Two-electron density-matrix bounds for NHO₂ with N–O at 1.4 Å, (10e, 9o)

The model geometry is planar C2v, with these bond lengths in Å: each N–O 1.20; N–H 1.05. Angle: O1–N–O2 129°. From there N–O1 and N–O2 are set to 1.4 Å, the pieces moving rigidly. H is the Coulomb Hamiltonian of 10 electrons in the 9 natural orbitals of a ¹A₁ CASSCF/def2-SVP solution, with 7 inner orbitals (4 a₁, 3 b₂) kept full. This finite model is defined by its integrals in double precision, and its lower bounds say nothing about the continuum.

Orbitals (C2v labels; main atomic weights):
1 (a₁): σ(N–H); N 2s 47%, H 1s 27%
2 (a₁): σ(N–O, N–H); O 2p 41%, N 2p 38%
3 (b₁): π(N–O); N 2p 60%, O 2p 40%
4 (b₂): σ(N–O); O 2p 59%, N 2p 40%
5 (a₂): nonbonding π; O 2p 100%
6 (b₁): π*(N–O); O 2p 59%, N 2p 40%
7 (a₁): σ*(N–O); O 2p 51%, N 2s 27%
8 (b₂): σ*(N–O); N 2p 48%, O 2p 39%
9 (a₁): σ*(N–H); H 1s 59%, N 2p 24%

The determinant Φ with occupations |222220000⟩ lies at −204.3243 hartree. E is H's lowest singlet eigenvalue, in millihartree (mEh) from there, and −E will be called the correlation energy. How closely does each positivity condition bound E, and what does it forbid?

Energy bounds are rounded outwards (lower ones down, upper ones up). The gaps and percentages that follow come from the printed numbers, and are rounded down where marked ≥.

⟨H⟩ is linear in the one- and two-electron density matrices (the moments), so its minimum under conditions that every state obeys is a lower bound, here certified in interval arithmetic. The minimizing moments are called the optimum. With annihilators a, occupations n = a†a and their total N, ⟨B†B⟩ ≥ 0 for any linear combination B of monomials aa (D), a†a† (Q) or a†a (G). For aaa (T1) or a†aa (T2), the three-electron terms cancel in ⟨B†B + BB†⟩ ≥ 0. The moments are spin-invariant, and obey the sum rules ⟨X(N − 10)⟩ = ⟨XS_z⟩ = 0 for X = 1 or a†a. So the 10 electrons form 15 singlet and 30 triplet pairs, and the 8 holes 10 and 18. The 498 distinct moments fill blocks of these sizes.
operators | A₁ | A₂ | B₁ | B₂
D, Q, spin 0 | 17 | 8 | 10 | 10
D, Q, spin 1 | 8 | 8 | 10 | 10
G, spin 0 | 25 | 16 | 20 | 20
G, spin 1 | 25 | 16 | 20 | 20
T1, spin 1/2 | 64 | 56 | 60 | 60
T1, spin 3/2 | 16 | 24 | 22 | 22
T2, spin 1/2 | 196 | 169 | 182 | 182
T2, spin 3/2 | 80 | 80 | 82 | 82

H couples Φ by V = 195 mEh to a function with occupations |222202000⟩ that lies Δ = 454 above it, so those two alone reach about Δ/2 − √(V² + Δ²/4) = −72. Full CI (1,380 ¹A₁ functions) gives a state Ψ with the leading weights |222220000⟩ 0.833, |222202000⟩ 0.069, |222111100⟩ 0.016, |221121010⟩ 0.011, |211221100⟩ 0.0087, |212120110⟩ 0.0081 and occupations 1.980, 1.954, 1.953, 1.936, 1.822, 0.223, 0.066, 0.045, 0.022. Ψ proves E ≤ −243.88 and is numerically exact, so a lower bound's gap to that is its own slack. Among cheaper upper bounds, CISD (68 functions) gives −214, CISDT (280 functions) gives −224.9 and CISDTQ (723 functions) gives −242.48.

In the ladder, Pauli caps each spin orbital at one electron. An eigenvalue is the least value of a condition's mean square over B with coefficients of norm 1, and the last column has those below −10⁻⁵ of the next two conditions, at each optimum.
conditions | E ≥ | gap | gap over −E | seconds | eigenvalues
D | −7494 | 7250.12 | 2973% | 0.2 | Q −3.7, G −19
D+Pauli | −5910 | 5666.12 | 2323% | 0.2 | Q −1.0, G −6.4
DQ | −1351 | 1107.12 | 454% | 0.2 | G −1.9, T1 −0.40
DG | −306.7 | 62.82 | 26% | 0.3 | Q −0.12, T1 −0.12
DQG | −281.8 | 37.92 | 16% | 0.3 | T1 −0.017, T2 −0.024
DQG+T1 | −260.93 | 17.05 | 7.0% | 0.9 | T2 −0.0080
DQG+T2 | −246.97 | 3.09 | 1.3% | 6.1 | –
DQG+T1+T2 | −246.97 | 3.09 | 1.3% | 5.5 | –

D alone lets orbital 4 [σ(N–O)] hold 4.67 electrons, and Pauli closes 22% of the D gap.

The D+Pauli optimum violates Q, for example on orbitals 1 [σ(N–H)] and 4 [σ(N–O)]. For B = a†₁↑a†₄↓, B†B = (1−n₁↑)(1−n₄↓) = 1 − n₁↑ − n₄↓ + n₁↑n₄↓ has the mean 0.001 in Ψ, but −0.828 in that optimum. In all, Q closes 80% of the D+Pauli gap. Imposing this inequality alone gives E ≥ −5828, or 1.8% of the gain from Q. All of Q on these 2 orbitals gives E ≥ −5666, or 5.4% of that gain.

The DQ optimum violates G, for example on orbitals 7, 8 [σ*(N–O)]. Take B₁ = a†₈↓a₇↓ and B₂ = a†₇↑a₈↑.
rounded mean of | Ψ | DQ
B₁†B₁ = n₇↓(1−n₈↓) = n₇↓ − n₇↓n₈↓ | 0.032 | 0.080
B₂†B₂ = (1−n₇↑)n₈↑ = n₈↑ − n₇↑n₈↑ | 0.021 | −0.011
B₁†B₂ = a†₇↓a₈↓a†₇↑a₈↑ = a†₇↑a†₇↓a₈↓a₈↑ | 0.006 | −0.265
The last column's −0.011 for B₂ is already impossible, and the cross term makes it worse. For B = B₁ + B₂, ⟨B†B⟩ = 0.080 − 0.011 − 2×0.265 = −0.461, against 0.065 in Ψ. In all, G closes 97% of the DQ gap. Imposing this 2×2 block alone gives E ≥ −1349, or 0.2% of the gain from G. All of G on these 2 orbitals gives E ≥ −1347, or 0.4% of that gain.

The DG optimum violates Q, for example on orbitals 3 [π(N–O)], 5 [nonbonding π] and 6 [π*(N–O)]. Take B₁ = a†₆↑a†₆↓, B₂ = a†₅↑a†₅↓ and B₃ = a†₃↑a†₃↓.
rounded mean of | Ψ | DG
B₁†B₁ = (1−n₆↑)(1−n₆↓) = 1 − n₆↑ − n₆↓ + n₆↑n₆↓ | 0.866 | 0.801
B₂†B₂ = (1−n₅↑)(1−n₅↓) = 1 − n₅↑ − n₅↓ + n₅↑n₅↓ | 0.076 | 0.071
B₃†B₃ = (1−n₃↑)(1−n₃↓) = 1 − n₃↑ − n₃↓ + n₃↑n₃↓ | 0.010 | 0.019
B₁†B₂ = a₆↓a₆↑a†₅↑a†₅↓ = a†₅↑a†₅↓a₆↓a₆↑ | −0.250 | −0.266
B₁†B₃ = a₆↓a₆↑a†₃↑a†₃↓ = a†₃↑a†₃↓a₆↓a₆↑ | −0.084 | −0.148
B₂†B₃ = a₅↓a₅↑a†₃↑a†₃↓ = a†₃↑a†₃↓a₅↓a₅↑ | 0.024 | −0.045
For B = B₁ + 2B₂ + 2B₃, the last column gives ⟨B†B⟩ = 0.801 + 4×0.071 + 4×0.019 − 4×0.266 − 4×0.148 − 8×0.045 = −0.855, against 0.066 in Ψ. In all, Q closes 40% of the DG gap. Imposing this 3×3 block alone gives E ≥ −302.3, or 18% of the gain from Q. All of Q on these 3 orbitals gives E ≥ −297.6, or 37% of that gain.

The DQG optimum violates T1, for example on orbitals 4 [σ(N–O)] and 7, 8 [σ*(N–O)]. For B = a₈↑a₇↑a₄↑ (braces are anticommutators), {B†, B} = n₄↑n₇↑n₈↑ + (1−n₄↑)(1−n₇↑)(1−n₈↑) = 1 − n₄↑ − n₇↑ − n₈↑ + n₄↑n₇↑ + n₄↑n₈↑ + n₇↑n₈↑ has the mean 0.001 in Ψ, but −0.004 in that optimum. In all, T1 closes 55% of the DQG gap. Imposing this inequality alone gives E ≥ −281.5, or 1.4% of the gain from T1. All of T1 on these 3 orbitals gives E ≥ −281.4, or 1.9% of that gain.

The DQG optimum violates T2, for example on orbitals 2 [σ(N–O, N–H)], 4 [σ(N–O)], 5 [nonbonding π], 6 [π*(N–O)] and 7 [σ*(N–O)]. Take B₁ = a†₅↓a₄↑a₂↓ and B₂ = a†₆↓a₇↑a₂↓.
rounded mean of | Ψ | DQG
{B₁†, B₁} = n₂↓n₄↑(1−n₅↓) + (1−n₂↓)(1−n₄↑)n₅↓ = n₅↓ + n₂↓n₄↑ − n₂↓n₅↓ − n₄↑n₅↓ | 0.082 | 0.091
{B₂†, B₂} = n₂↓(1−n₆↓)n₇↑ + (1−n₂↓)n₆↓(1−n₇↑) | 0.016 | 0.000
{B₁†, B₂} = [n₂↓ + (1−n₂↓)]a†₄↑a†₆↓a₇↑a₅↓ = a†₄↑a†₆↓a₇↑a₅↓ | −0.018 | −0.024
In the last column B₂ has a mean square of about zero, which by Cauchy–Schwarz leaves no room for such a cross term. For B = B₁ + 3B₂, ⟨B†B + BB†⟩ = 0.091 + 9×0.000 − 6×0.024 = −0.053, against 0.118 in Ψ. In all, T2 closes 92% of the DQG gap. Imposing this 2×2 block alone gains next to nothing. All of T2 on these 5 orbitals gives E ≥ −281.2, or 1.7% of the gain from T2.

The DQG+T1 optimum violates T2, for example on orbitals 3 [π(N–O)], 5 [nonbonding π] and 6 [π*(N–O)]. Take B₁ = a†₅↓a₅↑a₃↑ and B₂ = a†₅↓a₆↑a₅↑.
rounded mean of | Ψ | DQG+T1
{B₁†, B₁} = n₃↑n₅↑(1−n₅↓) + (1−n₃↑)(1−n₅↑)n₅↓ = n₅↓ + n₃↑n₅↑ − n₃↑n₅↓ − n₅↑n₅↓ | 0.0107 | 0.0101
{B₂†, B₂} = n₅↑(1−n₅↓)n₆↑ + (1−n₅↑)n₅↓(1−n₆↑) | 0.0032 | 0.0026
{B₁†, B₂} = −[n₅↑(1−n₅↓) − (1−n₅↑)n₅↓]a†₃↑a₆↑ = −(n₅↑ − n₅↓)a†₃↑a₆↑ | −0.0044 | −0.0061
In the last column the cross term's size exceeds the Cauchy–Schwarz limit √(0.0101×0.0026) = 0.0051. For B = B₁ + 2B₂, ⟨B†B + BB†⟩ = 0.0101 + 4×0.0026 − 4×0.0061 = −0.0039, against 0.0059 in Ψ. In all, T2 closes 82% of the DQG+T1 gap. Imposing this 2×2 block alone gives E ≥ −260.91, or 0.1% of the gain from T2. All of T2 on these 3 orbitals gives E ≥ −260.89, or 0.3% of that gain.

The optima's moments, here and above, are uncertified. In this selection, n with no arrow counts both spins, and S is an orbital's spin.
rounded mean of | Ψ | DQG+T1+T2 | DQG+T1 | DQG | DQ
n₁ | 1.980 | 1.979 | 1.976 | 1.970 | 1.542
n₂ | 1.954 | 1.951 | 1.945 | 1.943 | 1.509
n₃ | 1.953 | 1.950 | 1.944 | 1.932 | 1.492
n₄ | 1.936 | 1.931 | 1.927 | 1.928 | 1.472
n₅ | 1.822 | 1.820 | 1.808 | 1.805 | 1.262
n₆ | 0.223 | 0.227 | 0.238 | 0.246 | 0.747
n₇ | 0.066 | 0.071 | 0.083 | 0.084 | 0.811
n₈ | 0.045 | 0.048 | 0.051 | 0.059 | 0.629
n₉ | 0.022 | 0.023 | 0.027 | 0.033 | 0.537
a†₆↑a†₆↓a₅↓a₅↑ | −0.250 | −0.247 | −0.260 | −0.261 | −0.220
a†₆↑a†₆↓a₃↓a₃↑ | −0.084 | −0.084 | −0.095 | −0.101 | −0.460
a†₈↑a†₈↓a₄↓a₄↑ | −0.069 | −0.071 | −0.075 | −0.084 | −0.158
S₅·S₆ | −0.015 | −0.015 | −0.015 | −0.013 | 0.107
S₃·S₆ | −0.014 | −0.014 | −0.014 | −0.009 | −0.008

So −246.97 ≤ E ≤ −243.88. CISD provably holds at least 214/281.8 ≥ 75.9% of the correlation energy by DQG, and 214/246.97 ≥ 86.6% by DQG+T1+T2.